Anticommuting sets for the Majorana–Hubbard model on an infinite comb

The γᵢ are Hermitian, with γᵢγⱼ + γⱼγᵢ = 2δᵢⱼ, and both fermion parities are allowed. A string is a Hermitian product such as iγ₁γ₂, and squares to 1. H is the sum of h over all shifts of the site numbers by multiples of 2. Enclose the ground-state energy per cell, e₀, for
  (a) h = 3iγ₁γ₂ + 3iγ₁γ₃ − γ₁γ₂γ₄γ₅ + γ₂γ₃γ₅γ₆
  (b) h = iγ₁γ₂ + 2iγ₁γ₃ + 2γ₁γ₃γ₅γ₆ + γ₁γ₃γ₅γ₇
  (c) h = −iγ₁γ₂ − iγ₁γ₃ + 2γ₁γ₂γ₃γ₅
  (d) h = 3iγ₁γ₂ + 3iγ₁γ₃ + γ₁γ₂γ₄γ₅ + γ₂γ₃γ₅γ₆

Bounds are rounded outwards (lower ones down, upper ones up). Percentages come from the rounded numbers as printed.

(a) Giving each term its own lowest eigenvalue, e₀ ≥ −8. After averaging the state over shifts, a string and its shifts have the same mean. These terms anticommute:
  iγ₁γ₂ with iγ₁γ₃, γ₂γ₃γ₅γ₆
  iγ₁γ₃ with γ₁γ₂γ₄γ₅, γ₂γ₃γ₅γ₆, iγ₃γ₄, iγ₃γ₅, γ₃γ₄γ₆γ₇
  γ₁γ₂γ₄γ₅ with iγ₃γ₄, iγ₃γ₅, γ₃γ₄γ₆γ₇, iγ₅γ₆, iγ₅γ₇, γ₅γ₆γ₈γ₉
  γ₂γ₃γ₅γ₆ with iγ₃γ₄, γ₄γ₅γ₇γ₈, iγ₅γ₇, γ₆γ₇γ₉γ₁₀
A sum Σ aP of mutually anticommuting strings squares to Σ a², so it is at least −√(Σ a²). Splitting the terms into such groups,
  3iγ₁γ₂ + 3iγ₁γ₃ + γ₂γ₃γ₅γ₆ ≥ −√(9 + 9 + 1) = −√19
  −γ₁γ₂γ₄γ₅ ≥ −1
and e₀ ≥ −1 − √19 ≥ −5.3589.

Putting a = ⟨P⟩ gives Σ⟨P⟩² ≤ 1 on any such set. These inequalities can be added with weights, even where the sets overlap. The weighted sets
  3 × {γ₁γ₂γ₄γ₅, iγ₃γ₅, γ₃γ₄γ₆γ₇, iγ₅γ₆, iγ₅γ₇}
  1 × {γ₂γ₃γ₅γ₆, iγ₃γ₄, γ₄γ₅γ₇γ₈}
add up to 4⟨iγ₁γ₂⟩² + 6⟨iγ₁γ₃⟩² + 6⟨γ₁γ₂γ₄γ₅⟩² + 2⟨γ₂γ₃γ₅γ₆⟩² ≤ 4. By Cauchy–Schwarz, with each squared coupling divided by its coefficient in that sum,
  ⟨h⟩² ≤ 4·(9/4 + 9/6 + 1/6 + 1/2) = 53/3,
so e₀ ≥ −4.2032.

For an upper bound, start from the state with iγ₁γ₂ = −1, repeated every two sites. With c = cos θ and s = sin θ, U = exp(iθG/2) has U†PU = cP + i·sPG if P anticommutes with G. Apply U, with all its repeats, for
  G = iγ₂γ₃, c₁ = 12/13, s₁ = 5/13
Only products of the fixed strings have nonzero means in the starting state, so ⟨iγ₁γ₂⟩ = −c₁² = −144/169, ⟨iγ₁γ₃⟩ = −c₁s₁ = −60/169, ⟨γ₁γ₂γ₄γ₅⟩ = ⟨γ₂γ₃γ₅γ₆⟩ = 0. This gives ⟨h⟩ = 3·(−144/169) + 3·(−60/169) = −612/169 ≤ −3.6213.

Hence −4.2032 ≤ e₀ ≤ −3.6213, a gap of 16% of the trial energy's depth below the spectrum's mean (at 0). A ring of 16 sites gives −3.648 (uncertified).

(b) Term by term, e₀ ≥ −6. These terms anticommute:
  iγ₁γ₂ with iγ₁γ₃, γ₁γ₃γ₅γ₆, γ₁γ₃γ₅γ₇
  iγ₁γ₃ with iγ₃γ₄, iγ₃γ₅, γ₃γ₅γ₇γ₈, γ₃γ₅γ₇γ₉
  γ₁γ₃γ₅γ₆ with γ₁γ₃γ₅γ₇, iγ₃γ₄, iγ₅γ₇, γ₅γ₇γ₉γ₁₀, γ₅γ₇γ₉γ₁₁
  γ₁γ₃γ₅γ₇ with iγ₃γ₄, γ₃γ₅γ₇γ₈, γ₃γ₅γ₇γ₉, iγ₅γ₆, iγ₇γ₈, iγ₇γ₉, γ₇γ₉γ₁₁γ₁₂, γ₇γ₉γ₁₁γ₁₃
Grouping the terms,
  2iγ₁γ₃ + iγ₃γ₄ + 2γ₃γ₅γ₇γ₈ + γ₃γ₅γ₇γ₉ ≥ −√(4 + 1 + 4 + 1) = −√10
and e₀ ≥ −√10 ≥ −3.1623.

For an upper bound, start from the state with iγ₁γ₂ = −1, repeated every two sites. Apply U, with all its repeats, for
  G = iγ₁γ₄, c₁ = 4/5, s₁ = 3/5
Then ⟨iγ₁γ₂⟩ = −c₁² = −16/25, ⟨iγ₁γ₃⟩ = ⟨γ₁γ₃γ₅γ₆⟩ = −c₁s₁ = −12/25, ⟨γ₁γ₃γ₅γ₇⟩ = −c₁²s₁² = −144/625. This gives ⟨h⟩ = −16/25 + 2·(−12/25) + 2·(−12/25) − 144/625 = −2.7904.

Hence −3.1623 ≤ e₀ ≤ −2.7904, a gap of 13% of the trial energy's depth below the spectrum's mean (at 0). A ring of 16 sites gives −2.906.

(c) Term by term, e₀ ≥ −4. These terms anticommute:
  iγ₁γ₂ with iγ₁γ₃
  iγ₁γ₃ with iγ₃γ₄, iγ₃γ₅, γ₃γ₄γ₅γ₇
  γ₁γ₂γ₃γ₅ with iγ₃γ₄, iγ₅γ₆, iγ₅γ₇, γ₅γ₆γ₇γ₉
Grouping the terms,
  2γ₁γ₂γ₃γ₅ − iγ₅γ₆ − iγ₅γ₇ ≥ −√(4 + 1 + 1) = −√6
and e₀ ≥ −√6 ≥ −2.4495.

The weighted sets
  5 × {γ₁γ₂γ₃γ₅, iγ₅γ₆, iγ₅γ₇}
  1 × {γ₁γ₂γ₃γ₅, γ₅γ₆γ₇γ₉}
add up to 5⟨iγ₁γ₂⟩² + 5⟨iγ₁γ₃⟩² + 7⟨γ₁γ₂γ₃γ₅⟩² ≤ 6. By Cauchy–Schwarz,
  ⟨h⟩² ≤ 6·(1/5 + 1/5 + 4/7) = 204/35,
so e₀ ≥ −2.4143.

For an upper bound, start from the state with iγ₁γ₂ = 1, repeated every two sites. Apply U, with all its repeats, for
  G = iγ₂γ₃, c₁ = 4/5, s₁ = 3/5
Then ⟨iγ₁γ₂⟩ = c₁² = 16/25, ⟨iγ₁γ₃⟩ = c₁s₁ = 12/25, ⟨γ₁γ₂γ₃γ₅⟩ = −c₁s₁ = −12/25. This gives ⟨h⟩ = −16/25 − 12/25 + 2·(−12/25) = −2.08.

Hence −2.4143 ≤ e₀ ≤ −2.08, a gap of 16% of the trial energy's depth below the spectrum's mean (at 0). A ring of 16 sites gives −2.154.

(d) Term by term, e₀ ≥ −8. These terms anticommute:
  iγ₁γ₂ with iγ₁γ₃, γ₂γ₃γ₅γ₆
  iγ₁γ₃ with γ₁γ₂γ₄γ₅, γ₂γ₃γ₅γ₆, iγ₃γ₄, iγ₃γ₅, γ₃γ₄γ₆γ₇
  γ₁γ₂γ₄γ₅ with iγ₃γ₄, iγ₃γ₅, γ₃γ₄γ₆γ₇, iγ₅γ₆, iγ₅γ₇, γ₅γ₆γ₈γ₉
  γ₂γ₃γ₅γ₆ with iγ₃γ₄, γ₄γ₅γ₇γ₈, iγ₅γ₇, γ₆γ₇γ₉γ₁₀
Grouping the terms,
  3iγ₁γ₂ + 3iγ₁γ₃ + γ₂γ₃γ₅γ₆ ≥ −√(9 + 9 + 1) = −√19
  γ₁γ₂γ₄γ₅ ≥ −1
and e₀ ≥ −1 − √19 ≥ −5.3589.

The weighted sets
  3 × {γ₁γ₂γ₄γ₅, iγ₃γ₅, γ₃γ₄γ₆γ₇, iγ₅γ₆, iγ₅γ₇}
  1 × {γ₂γ₃γ₅γ₆, iγ₃γ₄, γ₄γ₅γ₇γ₈}
add up to 4⟨iγ₁γ₂⟩² + 6⟨iγ₁γ₃⟩² + 6⟨γ₁γ₂γ₄γ₅⟩² + 2⟨γ₂γ₃γ₅γ₆⟩² ≤ 4. By Cauchy–Schwarz,
  ⟨h⟩² ≤ 4·(9/4 + 9/6 + 1/6 + 1/2) = 53/3,
so e₀ ≥ −4.2032.

For an upper bound, start from the state with iγ₁γ₂ = −1, repeated every two sites. Apply U, with all its repeats, for
  G = iγ₂γ₃, c₁ = 12/13, s₁ = 5/13
Then ⟨iγ₁γ₂⟩ = −c₁² = −144/169, ⟨iγ₁γ₃⟩ = −c₁s₁ = −60/169, ⟨γ₁γ₂γ₄γ₅⟩ = ⟨γ₂γ₃γ₅γ₆⟩ = 0. This gives ⟨h⟩ = 3·(−144/169) + 3·(−60/169) = −612/169 ≤ −3.6213.

Hence −4.2032 ≤ e₀ ≤ −3.6213, a gap of 16% of the trial energy's depth below the spectrum's mean (at 0). A ring of 16 sites gives −3.868.